Critical couplings of the tail 1/r⁵ with interior 7/2 − 5r²/2, from Birman–Schwinger traces

In the continuum in three dimensions, H = −∇² − g v(r) (ħ = 1, mass ½), with v(r) = 7/2 − 5r²/2 for r < 1 and v(r) = 1/r⁵ beyond. Bound states with ℓ = 0 appear at couplings g₁ < g₂ < …. Bound the first two from the sums Tₙ = Σⱼ gⱼ⁻ⁿ, then repeat for ℓ = 1 and for ℓ = 2.

Bounds are rounded outwards (lower ones down, upper ones up). Percentages come from the printed numbers.

At zero energy and r < 1 the radial function is f, with f″ + 2f′/r = −g v f and f(0) = 1, and for r > 1 the decaying radial function is h/r, with h″ = −g v h and h(∞) = 1. They match when the Jost function D(g) = f h + (f′h − f h′), at r = 1, vanishes. In f = Σ(−g)ⁿfₙ and h = Σ(−g)ⁿhₙ, each order multiplies by v and then turns r^p into r^(p+2)/((p + 2)(p + 3)) inside, and r^(−p) into r^(2−p)/((p − 2)(p − 1)) outside. With D = Σ(−g)ⁿdₙ:

f₁ = 7r²/12 − r⁴/8 and h₁ = 1/(12r³), so at r = 1, f₁ = 11/24, f₁′ = 2/3, h₁′ = −1/4
d₁ = 9/8 + 1/3 = 35/24 ≈ 1.458333
f₂ = 49r⁴/480 − 13r⁶/288 + 5r⁸/1152 and h₂ = 1/(504r⁶), so at r = 1, f₂ = 353/5760, f₂′ = 31/180, h₂′ = −1/84
d₂ = 269/1152 + 5/24 + 1/72 = 175/384 ≈ 0.4557292
f₃ = 49r⁶/5760 − 119r⁸/20736 + 59r¹⁰/50688 − 25r¹²/359424 and h₃ = 1/(45360r⁹), so at r = 1, f₃ = 229069/59304960, f₃′ = 59069/3706560, h₃′ = −1/5040
d₃ = 2737/138240 + 601/17280 + 31/4032 + 1/4536 = 5183/82944 ≈ 0.06248794
d₄ ≈ 0.004833188, d₅ ≈ 0.0002404248

Decimals are shown rounded, and later steps use unrounded values. D is the determinant Π(1 − g/gⱼ) of a positive kernel, so T₁ = d₁, T₂ = d₁T₁ − 2d₂, and so on by Newton's identities:

T₂ = 1225/576 − 175/192 = 175/144 ≈ 1.215278
T₃ = 6125/3456 − 6125/9216 + 5183/27648 = 373/288 ≈ 1.295139
T₄ = 13055/6912 − 30625/55296 + 181405/1990656 − 192616709/9963233280 ≈ 1.406702
T₅ ≈ 1.531302

Positivity means Tₙ^(−1/n) < g₁ < Tₙ₋₁/Tₙ. By Bonferroni's inequalities, the first zero of D cut off at order n is a lower bound for odd n and an upper one for even n. A validated node count gives 0.91831688 < g₁ < 0.91831689, and brackets give each printed bound's relative error, from the middle of that interval.

n | Tₙ^(−1/n) | Tₙ₋₁/Tₙ | zero at order n
1 | 0.685 (25%) | none | 0.685 (25%)
2 | 0.907 (1.2%) | 1.200 (31%) | 0.996 (8.5%)
3 | 0.91740 (0.10%) | 0.939 (2.3%) | 0.9141 (0.46%)
4 | 0.918225 (0.010%) | 0.9207 (0.26%) | 0.91852 (0.022%)
5 | 0.918306 (0.0012%) | 0.91864 (0.035%) | 0.9183104 (0.00071%)

Four traces also define a 2×2 Ritz problem, (T₁ − gT₂)(T₃ − gT₄) = (T₂ − gT₃)², or g² − 14.85224g + 12.81042 = 0. Its roots G₁ ≈ 0.91944 and G₂ ≈ 13.933 give g₁ ≤ 0.9195, 2.0 times closer than T₃/T₄, and g₂ ≤ 13.94. Taking G₂⁻⁴ ≈ 0.0000265 out of T₄ raises that trace's bound from 0.9182257 to g₁ ≥ 0.9182300, which removes 4.7% of its error. Taking G₁⁻² ≈ 1.1829 out of T₂ gives g₂ ≥ 5.55, which is 15% below the node count's g₂ ≈ 6.5562.

For ℓ = 1, the divisors are (p + 2)(p + 5) and (p − 2)(p + 1), and D = f h + (f′h − f h′)/3:
f₁ = 7r²/20 − 5r⁴/56 and h₁ = 1/(18r³), so at r = 1, f₁ = 73/280, f₁′ = 12/35, h₁′ = −1/6
d₁ = 3/8 + 1/9 = 35/72 ≈ 0.4861111
f₂ = 7r⁴/160 − 19r⁶/864 + 25r⁸/9856 and h₂ = 1/(972r⁶), so at r = 1, f₂ = 32327/1330560, f₂′ = 439/6930, h₂′ = −1/162
d₂ = 1831/40320 + 89/2520 + 1/324 = 869/10368 ≈ 0.08381559
f₃ = 49r⁶/17280 − 161r⁸/76032 + 971r¹⁰/1976832 − 25r¹²/709632 and h₃ = 1/(104976r⁹), so at r = 1, f₃ = 162467/138378240, f₃′ = 6577/1441440, h₃′ = −1/11664
d₃ = 28687/10644480 + 1325/342144 + 251/272160 + 1/26244 = 556343/73903104 ≈ 0.007528006
d₄ ≈ 0.0004175979
T₂ = 1225/5184 − 869/5184 = 89/1296 ≈ 0.06867284
T₃ = 3115/93312 − 30415/746496 + 556343/24634368 = 11719/769824 ≈ 0.01522296
T₄ ≈ 0.007400050 − 0.005755854 + 0.003659447 − 0.001670392 ≈ 0.003633251
Then g² − 40.56696g + 151.0703 = 0, so 4.073 ≤ g₁ ≤ 4.149 and, from T₂, 9.7 ≤ g₂ ≤ 36.5.

For ℓ = 2, the divisors are (p + 2)(p + 7) and (p − 2)(p + 3), and D = f h + (f′h − f h′)/5:
f₁ = r²/4 − 5r⁴/72 and h₁ = 1/(24r³), so at r = 1, f₁ = 13/72, f₁′ = 2/9, h₁′ = −1/8
d₁ = 9/40 + 1/15 = 7/24 ≈ 0.2916667
f₂ = 7r⁴/288 − 125r⁶/9504 + 25r⁸/14976 and h₂ = 1/(1584r⁶), so at r = 1, f₂ = 6337/494208, f₂′ = 163/5148, h₂′ = −1/264
d₂ = 331/17280 + 1/72 + 1/720 = 119/3456 ≈ 0.03443287
f₃ = 49r⁶/38016 − 1015r⁸/988416 + 1531r¹⁰/5930496 − 125r¹²/6110208 and h₃ = 1/(199584r⁹), so at r = 1, f₃ = 100765/201636864, f₃′ = 23371/12602304, h₃′ = −1/22176
d₃ = 5737/6589440 + 8293/7413120 + 53/190080 + 1/71280 = 9023/3953664 ≈ 0.002282187
d₄ ≈ 0.00009811122
T₂ = 49/576 − 119/1728 = 7/432 ≈ 0.01620370
T₃ = 49/10368 − 833/82944 + 9023/1317888 = 7/4576 ≈ 0.001529720
T₄ = 49/109824 − 833/1492992 + 63161/94887936 − 146234747/372624924672 ≈ 0.0001614213
Then g² − 80.89900g + 666.2635 = 0, so 8.872 ≤ g₁ ≤ 9.31 and, from T₃, 15.1 ≤ g₂ ≤ 71.6.

In these two cases node counts give g₁ ≈ 4.0839 and 8.9526, and g₂ ≈ 12.944 and 21.058, so g₂/g₁ goes from 7.14 to 3.17 and 2.35. Bargmann's 1/T₁ now falls short of g₁ by 50% and 62%, and T₂^(−1/2) by 6.6% and 12%. These intervals don't order the second ℓ = 0 level and the first ℓ = 2 level, which the node count puts at g ≈ 6.5562 and 8.9526.